Cutting a C₁₄H₁₄ non-Kekulé diradical with one hexagon into fragments: lower bounds in the Hubbard model

The molecule is C₁₄H₁₄, with the SMILES [CH2]C(=C)C=C1C=CC(C([CH2])=C)=CC1=C. Its 14 carbons, numbered in that order, have one π orbital each, and the 14 bonds are 1–2–3, 4–5–…–10, 12–13–14, 2–4, 5–13, 8–12 and 9–11. The Hamiltonian is H = −t Σ hᵢⱼ + U Σ nᵢ↑nᵢ↓, where hᵢⱼ = Σσ (c†ᵢσ cⱼσ + h.c.) hops along a bond. Here t = 1 and U = 4, so energies are in units of t.

We bound E₀, the lowest energy of this finite lattice model with 14 π electrons, using interacting pieces of at most six atoms.

Bounds are rounded outwards (lower ones down, upper ones up), unless marked “about”. Gaps and percentages come from the printed numbers.

From above, the best determinant found, with Sᶻ = 1, gives −6.439 and a matrix-product state of bond dimension 200 gives E₀ ≤ −7.646, with a hopping energy of −12.9. For a lower bound, put xᵢ = nᵢ − 1 and qᵢ = xᵢ²/2. Since Σxᵢ = 0, the on-site terms equal 4Σqᵢ. If H is cut into pieces, E₀ is at least the sum of their lowest eigenvalues, each taken over all electron numbers N and spins S (Anderson's bound).

Start with the stars (an atom and its neighbours). A piece that lies inside a larger one is dropped. Each term is shared equally among those of the nine pieces that contain it. Like pieces share a row.

piece | how many | N, S | energy ≥
−(h₁₂ + h₂₃) − (1/2)h₂₄ + 4(q₁ + q₃) + 2q₂ + (4/3)q₄ | 1 | 4, 1 | −1.6170
−(1/2)(h₂₄ + h₄₅) + 2q₂ + (4/3)q₄ + q₅ | 1 | 3, 1/2 | −0.7762
−(1/2)(h₄₅ + h₅₆ + h₅,₁₃) + (4/3)(q₄ + q₆ + q₁₃) + q₅ | 1 | 4, 1 | −1.0868
−(1/2)(h₅₆ + h₆₇) + q₅ + (4/3)(q₆ + q₇) | 3 | 3, 1/2 | −0.8247
−(1/2)(h₅,₁₃ + h₁₂,₁₃) − h₁₃,₁₄ + q₅ + (4/3)(q₁₂ + q₁₃) + 4q₁₄ | 1 | 4, 1 | −1.4254
−(1/2)(h₇₈ + h₈₉ + h₈,₁₂) + (4/3)(q₇ + q₁₂) + q₈ + 2q₉ | 1 | 4, 1 | −1.0426
−(1/2)h₈₉ − (h₉,₁₀ + h₉,₁₁) + q₈ + 2q₉ + 4(q₁₀ + q₁₁) | 1 | 4, 1 | −1.6295

So E₀ ≥ −1.6170 − 0.7762 − 1.0868 − 3×0.8247 − 1.4254 − 1.0426 − 1.6295 = −10.0516. The pieces' ground states disagree: ⟨h₁₂,₁₃⟩ is 0.76 in {5, 12, 13, 14} but 1.17 in {8, 12, 13} (the symmetry-averaged trial state has 0.82), and ⟨q₈⟩ is 0.040 in {8, 9, 10, 11} but 0.168 in {7, 8, 9, 12} (the trial state has 0.123). Moving a little of a term to the piece where it contributes the higher energy raises the sum.

The next table tunes the shares, then adds a free-electron piece that spans the whole graph (its minimum is −Σ|one-electron levels|), and then lets overlapping pieces trade terms Sᵢ·Sⱼ, xᵢxⱼ and longer hops that cancel in the sum. A linking piece is a bond that those rings miss, with its neighbours if that makes at most six.

pieces | how many | atoms in each | equal | tuned | free piece | trades | gap/hopping energy | seconds
bonds | 14 | 2 | −17.471 | −17.306 | −13.405 | −13.405 | 45% | 1.5
stars | 9 | 3–4 | −10.052 | −8.715 | −8.715 | −8.649 | 7.8% | 2.1
connected triples | 19 | 3 | −11.593 | −10.654 | −10.551 | −10.444 | 22% | 3.6
hexagons with linking pieces | 5 | 4–6 | −9.501 | −8.286 | −8.286 | −8.165 | 4.0% | 9.2
connected sets of four | 26 | 4 | −11.469 | −8.655 | −8.655 | −8.390 | 5.8% | 20
bonds with all their neighbours | 9 | 4–6 | −9.985 | −8.290 | −8.290 | −8.142 | 3.8% | 25

For the bonds with all their neighbours, the three steps remove 72%, 0% and 6% of the equal shares' gap. Without the free piece, the tuned bonds do worse than simply dropping U, which gives about −16.44.

Here is a whole certificate on the hexagons with linking pieces, with the shares from the column “tuned” rounded. A piece's slack is its mean in the trial state less its bound.

piece | copies | N, S | energy ≥ | slack
−(h₁₂ + h₂₃) − 0.9h₂₄ − 0.25h₄₅ + 4(q₁ + q₃) + 4.05q₂ + 2.25q₄ − 0.2q₅ | 1 | 5, 1/2 | −1.788 | 0.055
−0.1h₂₄ − 0.75h₄₅ − 0.6h₅₆ − 0.5h₅,₁₃ − 0.05q₂ + 1.75q₄ + 4.35q₅ + 0.25q₆ + 0.1q₁₃ | 1 | 5, 1/2 | −1.164 | 0.194
−0.4h₅₆ + 0.05h₅,₁₃ − h₆₇ − 0.7h₇₈ − 0.65h₈,₁₂ − 0.35h₁₂,₁₃ − 0.05q₅ + 3.75q₆ + 4.05q₇ + 1.45q₈ + 3.5q₁₂ − 0.15q₁₃ | 1 | 6, 0 | −1.897 | 0.186
−0.55h₅,₁₃ − 0.65h₁₂,₁₃ − h₁₃,₁₄ − 0.1q₅ + 0.4q₁₂ + 4.05q₁₃ + 4q₁₄ | 1 | 4, 1 | −1.343 | 0.108
−0.3h₇₈ − (h₈₉ + h₉,₁₀ + h₉,₁₁) − 0.35h₈,₁₂ − 0.05q₇ + 2.55q₈ + 4(q₉ + q₁₀ + q₁₁) + 0.1q₁₂ | 1 | 6, 0 | −2.107 | 0.110

So E₀ ≥ −1.788 − 1.164 − 1.897 − 1.343 − 2.107 = −8.299. The slacks add up to 0.653, which is this certificate's gap, and 30% of that lies in the piece on {2, 4, 5, 6, 13}. The best entry in the table of all the cuts gives −8.142 ≤ E₀ ≤ −7.646.